Stacking of close-packed layers, with J₁, J₂, J₃, J₅, K and L

An infinite stack of close-packed layers has each layer in position A, B or C, unlike the one below. Let σᵢ = +1 if the step to layer i is A→B, B→C or C→A, and −1 otherwise. The energy is the sum over i of w = −J₁σᵢ₋₁σᵢ − J₂σᵢ₋₂σᵢ − J₃σᵢ₋₃σᵢ − J₅σᵢ₋₅σᵢ − Kσᵢ₋₄σᵢ₋₃σᵢ₋₁σᵢ − Lσᵢ₋₅σᵢ₋₃σᵢ₋₂σᵢ. Bound the least energy per layer, E₀, over all sequences, for (J₁, J₂, J₃, J₅, K, L) = (−1, 2, 1, 2, −2, −1), (−4, −1, −5, 1, −2, −4) and (−3, −1, 1, −2, −1, 1).

Call a layer h if its two neighbours have the same position, and c otherwise. Then σ changes sign exactly at the h layers, so the letters fix every term. A sequence is a walk v → v′ on 16 states, the last four symbols, and w(x) is the cost of appending x. For any function u, u(v′) − u(v) telescopes, so E₀ ≥ min [w + u(v′) − u(v)] over all steps. Any cycle's mean cost is an upper bound, and the best u reaches the minimum mean cycle.

For (−1, 2, 1, 2, −2, −1), no step is cheaper than appending h to ccch, so E₀ ≥ −1 − 2 − 1 − 2 − 2 + 1 = −7. Howard's policy iteration chooses one step p from each state, at first the cheapest. It keeps the best cycle, reroutes the states that miss it, and solves u(v) = w − (cycle mean) + u(v′) along p. The next round takes the steps of least w + u(v′). The table gives each round's p, after rerouting, and its u.

v | w(c) | w(h) | p₁ | u₁ | p₂ | u₂
cccc | −1 | 1 | h | 16/5 | h | 16/5
ccch | 7 | −7 | h | −6/5 | h | −6/5
cchc | 5 | −5 | h | −14/5 | h | −14/5
cchh | 1 | −1 | h | 12/5 | h | 12/5
chcc | −3 | 3 | c | 8/5 | c | 8/5
chch | 1 | −1 | h | −6/5 | h | −6/5
chhc | −5 | 5 | c | −2 | c | −2
chhh | 3 | −3 | h | 0 | h | 0
hccc | 1 | −1 | h | 6/5 | h | 6/5
hcch | 5 | −5 | h | 4/5 | h | 4/5
hchc | −1 | 1 | c | 4 | h | 16/5
hchh | 7 | −7 | h | −18/5 | h | −18/5
hhcc | −5 | 5 | c | −2/5 | c | −2/5
hhch | 3 | −3 | h | −16/5 | h | −16/5
hhhc | 1 | −1 | h | −4/5 | h | −4/5
hhhh | −3 | 3 | c | −2/5 | c | −2/5

Gaps are relative to the full range of the energy per layer, from the minimum to the maximum mean cycle, 116/15.
Round 1: repeating (hchhh) = 15R gives E₀ ≤ −17/5. The worst step, hchc → chch, gives E₀ ≥ 1 − 6/5 − 4 = −21/5, a gap of 10%.
Round 2: repeating (hchhh) = 15R gives E₀ ≤ −17/5. Take u = u₂. Then no excess Δ = w + u(v′) − u(v) + 17/5 is negative:

v | u | Δ(c) | Δ(h)
cccc | 16/5 | 12/5 | 0
ccch | −6/5 | 44/5 | 0
cchc | −14/5 | 64/5 | 0
cchh | 12/5 | 0 | 0
chcc | 8/5 | 0 | 28/5
chch | −6/5 | 44/5 | 0
chhc | −2 | 0 | 36/5
chhh | 0 | 28/5 | 0
hccc | 6/5 | 32/5 | 0
hcch | 4/5 | 24/5 | 0
hchc | 16/5 | 4/5 | 0
hchh | −18/5 | 12 | 0
hhcc | −2/5 | 0 | 48/5
hhch | −16/5 | 64/5 | 0
hhhc | −4/5 | 24/5 | 0
hhhh | −2/5 | 0 | 32/5

Δ vanishes along cchh → chhc → hhcc → hccc → ccch → cchh, which repeats (ccchh), the polytype 5H with layers ABCAB, so E₀ = (3K − J₁ − J₂ − J₃ − 5J₅ − L)/5 = −17/5. The only other such cycle, (chhhh) = 15R, shares no state with it, so there is no residual entropy. Now vary J₅ alone. As E₀ is concave, certificates at the crossings and limits (not shown) prove the whole table.

a ground state | E₀ | range
(cchhh) = 10H | (5J₅ − 7)/5 | J₅ ≤ −4/5
(cccchhh) = 14H | (3J₅ − 13)/7 | −4/5 ≤ J₅ ≤ −1/3
(cccchhhh) = 24R | −2 | −1/3 ≤ J₅ ≤ 1/3
(ccchhhh) = 7H | (−13 − 3J₅)/7 | 1/3 ≤ J₅ ≤ 4/5
(ccchh) = 5H | (−7 − 5J₅)/5 | J₅ ≥ 4/5

For (−4, −1, −5, 1, −2, −4), no step is cheaper than appending h to cccc, so E₀ ≥ −4 − 1 − 5 + 1 − 2 − 4 = −15.

v | w(c) | w(h)
cccc | 15 | −15
ccch | −3 | 3
cchc | 7 | −7
cchh | 5 | −5
chcc | 5 | −5
chch | −1 | 1
chhc | −7 | 7
chhh | 11 | −11
hccc | 9 | −9
hcch | 3 | −3
hchc | −3 | 3
hchh | 15 | −15
hhcc | 11 | −11
hhch | −7 | 7
hhhc | 3 | −3
hhhh | 1 | −1

Write the state as abde, with c = +1 and h = −1. A linear program finds the best polynomial u of each degree.
Karp's algorithm finds the cycle (ccchchhhhch) = 33R, which gives E₀ ≤ −51/11. Gaps are relative to the full range, 216/11.
Degree 1, 4 coefficients: u = −2b − 2d − 2e gives E₀ ≥ −11, a gap of 32%.
Degree 2, 10 coefficients: u = 2bd − 2a − 2b − 2d − 2e − ae gives E₀ ≥ −9, a gap of 22%.
Degree 3, 14 coefficients: u = (7ad + 40ade − 38a − 49b − 36d − 46e − 19ae − 8bd − 21de − 47abd − 37abe − 59bde)/22 gives E₀ ≥ −51/11. Then no excess Δ = w + u(v′) − u(v) + 51/11 is negative:

v | u | Δ(c) | Δ(h)
cccc | −313/22 | 216/11 | 28/11
ccch | −29/22 | 0 | 128/11
cchc | −65/22 | 204/11 | 0
cchh | 59/22 | 16/11 | 12/11
chcc | 87/22 | 0 | 0
chch | −13/22 | 108/11 | 0
chhc | −11/2 | 4/11 | 224/11
chhh | 91/22 | 180/11 | 0
hccc | −125/22 | 56/11 | 0
hcch | 95/22 | 4/11 | 0
hchc | 123/22 | 0 | 16/11
hchh | −137/22 | 224/11 | 0
hhcc | −61/22 | 140/11 | 8/11
hhch | 71/22 | 0 | 24/11
hhhc | 107/22 | 0 | 0
hhhh | 21/2 | 0 | 40/11

Δ vanishes along hhch → hchc → chcc → hccc → ccch → cchc → chch → hchh → chhh → hhhh → hhhc → hhch, which repeats (ccchchhhhch), the polytype 33R with layers ABCABACACACBCABCBABABACABCACBCBCB, so E₀ = (J₁ + J₂ + J₃ − 3J₅ + K + 9L)/11 = −51/11. No other cycle ties. A cheapest fault, …(ccchchhhhch) cchchhhhch (ccchchhhhch)…, pays 4/11 on hcch → cchc. Now vary K alone.

a ground state | E₀ | range
(ch) = 4H | 3 + K | K ≤ −10
(cchhhh) = 18R | (K − 11)/3 | −10 ≤ K ≤ −13/4
(ccchchhhhch) = 33R | (K − 49)/11 | −13/4 ≤ K ≤ −15/8
(cchchhhhch) = 10H | (−25 − K)/5 | −15/8 ≤ K ≤ 5/2
(h) = 2H | −3 − K | K ≥ 5/2

For (−3, −1, 1, −2, −1, 1), no step is cheaper than appending h to hchc, so E₀ ≥ −3 − 1 − 1 − 2 − 1 − 1 = −9.

v | w(c) | w(h) | p₁ | u₁ | p₂ | u₂
cccc | 5 | −5 | h | 2 | h | 8/5
ccch | 3 | −3 | h | 4 | h | 14/5
cchc | 3 | −3 | h | 2 | h | 4/5
cchh | 5 | −5 | h | 4 | h | 2
chcc | 1 | −1 | h | 4 | h | 18/5
chch | 3 | −3 | h | 2 | h | 0
chhc | 7 | −7 | h | 0 | h | −18/5
chhh | −3 | 3 | c | 6 | c | 16/5
hccc | 3 | −3 | h | 4 | h | 18/5
hcch | 5 | −5 | h | 2 | h | 4/5
hchc | 9 | −9 | h | −4 | h | −26/5
hchh | −1 | 1 | c | 2 | c | −4/5
hhcc | 3 | −3 | h | 2 | h | 8/5
hhch | 1 | −1 | h | 4 | c | −2/5
hhhc | 1 | −1 | h | 6 | h | 12/5
hhhh | 3 | −3 | c | 12 | c | 46/5

Gaps are relative to the full range, 44/5.
Round 1: repeating (hhc) = 9R gives E₀ ≤ −3. The worst step, hhch → hchc, gives E₀ ≥ 1 − 4 − 4 = −7, a gap of 45%.
Round 2: repeating (hchch) = 10H gives E₀ ≤ −19/5. Take u = u₂. Then no excess Δ = w + u(v′) − u(v) + 19/5 is negative:

v | u | Δ(c) | Δ(h)
cccc | 8/5 | 44/5 | 0
ccch | 14/5 | 24/5 | 0
cchc | 4/5 | 48/5 | 0
cchh | 2 | 16/5 | 0
chcc | 18/5 | 24/5 | 0
chch | 0 | 8/5 | 0
chhc | −18/5 | 16 | 0
chhh | 16/5 | 0 | 64/5
hccc | 18/5 | 24/5 | 0
hcch | 4/5 | 44/5 | 0
hchc | −26/5 | 108/5 | 0
hchh | −4/5 | 0 | 44/5
hhcc | 8/5 | 44/5 | 0
hhch | −2/5 | 0 | 12/5
hhhc | 12/5 | 4 | 0
hhhh | 46/5 | 0 | 4/5

Δ vanishes along hchh → chhc → hhch → hchc → chch → hchh, which repeats (chchh), the polytype 10H with layers ABCBABACAB, so E₀ = (J₁ + 3J₂ − 3J₃ + 5J₅ − K − L)/5 = −19/5. No other cycle ties. A cheapest fault, …(chchh) chchchh (chchh)…, pays 8/5 on chch → hchc. Now vary L alone.

a ground state | E₀ | range
(cchh) = 12R | L | L ≤ −5
(chchhhh) = 14H | (5L − 10)/7 | −5 ≤ L ≤ −13/4
(chchhh) = 6H | (L − 8)/3 | −13/4 ≤ L ≤ −7/4
(chchh) = 10H | (−18 − L)/5 | −7/4 ≤ L ≤ 2
(h) = 2H | −2 − L | L ≥ 2